Contact forces on a line: energy bounds for ABC with masses 3 : 4 : 3

Particles on a continuous line, at zero total momentum, have H = Σpᵢ²/2mᵢ − Σgᵢⱼ δ(xᵢ − xⱼ), with ħ = 1, masses m_A = 3, m_B = 4 and m_C = 3, and couplings g_AC = 1, g_BC = 2 and g_AB = 1, 2 or 5. Bound the bottom E of the spectrum of ABC, and test its stability.

Bounds given as decimals are rounded outwards (lower ones down, upper ones up), and decimal values of ε down. Percentages come from the printed numbers.

Pairs. If the kinetic energy is shared out as Σaᵢⱼpᵢⱼ², with pᵢⱼ conjugate to xᵢ − xⱼ, each attractive pair contributes at least −g²/4a. With μ the reduced mass, the naive a = 1/(4μ) drops the pairs' overall motion, and Hall and Post's a = (mᵢ + mⱼ)/(2μΣm) does not. Their optimized version also mixes spectators' momenta into each pᵢⱼ (particles are numbered alphabetically). Percentages are gaps to the best upper bound, relative to its size.
For g_AB = 1, the attractive pairs AB, AC and BC get a = (7/48, 1/6, 7/48) and E ≥ −12/7 − 3/2 − 48/7 = −141/14 (61%), or a = (49/240, 1/5, 49/240) and E ≥ −60/49 − 5/4 − 240/49 ≥ −7.373 (18%). With p₁₂ = (p₁ − p₂)/2 − (3/14)p₃, p₁₃ = (p₁ − p₃)/2 − (1/6)p₂ and p₂₃ = (p₂ − p₃)/2 + (1/18)p₁, the shares can be a = (0.1653, 0.1689, 0.2594), rounded down, and E ≥ −6.848 (9.3%).
For g_AB = 2, the attractive pairs AB, AC and BC get a = (7/48, 1/6, 7/48) and E ≥ −48/7 − 3/2 − 48/7 = −213/14 (59%), or a = (49/240, 1/5, 49/240) and E ≥ −240/49 − 5/4 − 240/49 ≥ −11.046 (15%). With p₁₂ = (p₁ − p₂)/2 − (1/6)p₃, p₁₃ = (p₁ − p₃)/2 and p₂₃ = (p₂ − p₃)/2 + (1/6)p₁, the shares can be a = (0.23437, 0.12500, 0.23437), rounded down, and E ≥ −10.534 (10%).
For g_AB = 5, the attractive pairs AB, AC and BC get a = (7/48, 1/6, 7/48) and E ≥ −300/7 − 3/2 − 48/7 = −717/14 (78%), or a = (49/240, 1/5, 49/240) and E ≥ −1500/49 − 5/4 − 240/49 ≥ −36.77 (28%). With p₁₂ = (p₁ − p₂)/2 − (1/10)p₃, p₁₃ = (p₁ − p₃)/2 + (2/7)p₂ and p₂₃ = (p₂ − p₃)/2 + (9/26)p₁, the shares can be a = (0.28274, 0.098763, 0.18545), rounded down, and E ≥ −30.03 (4.5%).

Orderings. Cut space into the orderings of the particles, and split each contact's g into shares y and y′ for the two orderings that meet there. In one ordering, give the particles numbers u that step up by y from left to right. Completing the squares |∂ᵢΨ + 2mᵢuᵢΨ|², with Σmu shifted to 0, absorbs those shares and leaves the energy ε = −2[Σmu² − (Σmu)²/Σm], so E ≥ min ε. One choice is y = g/2. Another is Barta's, 2mᵢuᵢ = −∂ᵢ ln ψ for ψ = exp(−Σκᵢⱼ|xᵢ − xⱼ|) with κ = μg, and then ε is ψ's local energy. Mirror images are counted together.
For g_AB = 1, κ = 12/7 (AB), 3/2 (AC) and 24/7 (BC).
ordering | ε for y = g/2 | 2mu from ψ | its ε
ABC | −141/20 | −45/14, −12/7, 69/14 | −6.138
ACB | −33/4 | −45/14, −27/14, 36/7 | −5.648
BAC | −69/20 | −36/7, 3/14, 69/14 | −7.363
Halving is limited by ACB, where u = (0, 1/2, 3/2) and E ≥ −2[39/4 − (15/2)²/10] = −33/4 (32%). Barta's choice is limited by BAC, and gives E ≥ −7.363 (18%).
For g_AB = 2, κ = 24/7 (AB), 3/2 (AC) and 24/7 (BC).
ordering | ε for y = g/2 | 2mu from ψ | its ε
ABC | −12 | −69/14, 0, 69/14 | −8.097
ACB | −33/4 | −69/14, −27/14, 48/7 | −10.546
BAC | −33/4 | −48/7, 27/14, 69/14 | −10.546
Halving is limited by ABC, where u = (0, 1, 2) and E ≥ −2[16 − 10²/10] = −12 (25%). Barta's choice is limited by ACB, and gives E ≥ −10.546 (10%).
For g_AB = 5, κ = 60/7 (AB), 3/2 (AC) and 24/7 (BC).
ordering | ε for y = g/2 | 2mu from ψ | its ε
ABC | −789/20 | −141/14, 36/7, 69/14 | −24.27
ACB | −33/4 | −141/14, −27/14, 12 | −35.53
BAC | −741/20 | −12, 99/14, 69/14 | −30.39
Halving is limited by ABC, where u = (0, 5/2, 7/2) and E ≥ −2[247/4 − (41/2)²/10] = −789/20 (37%). Barta's choice is limited by ACB, and gives E ≥ −35.53 (24%).

Best shares. Maximizing min ε, with y + y′ ≥ g at each contact, is a convex problem, whose solution is rounded here. The last column compares its multipliers with the orderings' probabilities in the best one-term trial state, each rounded so that they add up to 1. For g_AB = 1:
ordering | y | ε | probability
ABC | 0.37, 1.017 | −6.274 | 0.380 / 0.385
ACB | 0.278, 0.983 | −6.275 | 0.349 / 0.363
BAC | 0.63, 0.722 | −6.278 | 0.271 / 0.252
So E ≥ −6.278, and with six decimals in y, E ≥ −6.2751 (0.15%, 0.06 s).
For g_AB = 2:
ordering | y | ε | probability
ABC | 0.894, 0.894 | −9.591 | 0.378 / 0.401
ACB | 0.5, 1.106 | −9.576 | 0.311 / 0.300
BAC | 1.106, 0.5 | −9.576 | 0.311 / 0.299
So E ≥ −9.591, and with six decimals in y, E ≥ −9.582 (0.18%, 0.02 s).
For g_AB = 5:
ordering | y | ε | probability
ABC | 2.45, 0.35 | −28.82 | 0.404 / 0.438
ACB | 1.21, 1.65 | −28.81 | 0.219 / 0.197
BAC | 2.55, −0.21 | −28.83 | 0.377 / 0.365
So E ≥ −28.83, and with six decimals in y, E ≥ −28.815 (0.26%, 0.01 s).

Upper bounds. The state exp(−Σ c × gap between neighbours) is continuous if each rate c depends only on the two groups that the gap separates, and an ordering then has weight Π1/c, as does its mirror image.
For g_AB = 1, ψ has c = 45/14 (A|BC), 36/7 (B|AC) and 69/14 (C|AB), and the weighted mean of its unrounded ε gives E ≤ −6.252. Rates (3.4, 5.2, 4.9) give −6.2602, and a sum of six such terms gives −6.2660 (0.7 s).
For g_AB = 2, ψ has c = 69/14 (A|BC), 48/7 (B|AC) and 69/14 (C|AB), and the weighted mean of its unrounded ε gives E ≤ −9.541. Rates (5, 6.7, 5) give −9.555, and a sum of six such terms gives −9.565 (1.0 s).
For g_AB = 5, ψ has c = 141/14 (A|BC), 12 (B|AC) and 69/14 (C|AB), and the weighted mean of its unrounded ε gives E ≤ −28.60. Rates (10, 12, 5.4) give −28.654, and a sum of six such terms gives −28.739 (0.7 s).

Result. The same method bounds the fragments, whose energies are the break-up thresholds. For g_AB = 1, −6.2751 ≤ E ≤ −6.2660. The thresholds obey E(BC) ≥ −24/7, E(AB) ≥ −6/7 and E(AC) ≥ −3/4, so ABC is stable by at least 2.8. For g_AB = 2, −9.582 ≤ E ≤ −9.565. The thresholds obey E(AB) ≥ −24/7, E(BC) ≥ −24/7 and E(AC) ≥ −3/4, so ABC is stable by at least 6.1. For g_AB = 5, −28.815 ≤ E ≤ −28.739. The thresholds obey E(AB) ≥ −150/7, E(BC) ≥ −24/7 and E(AC) ≥ −3/4, so ABC is stable by at least 7.3.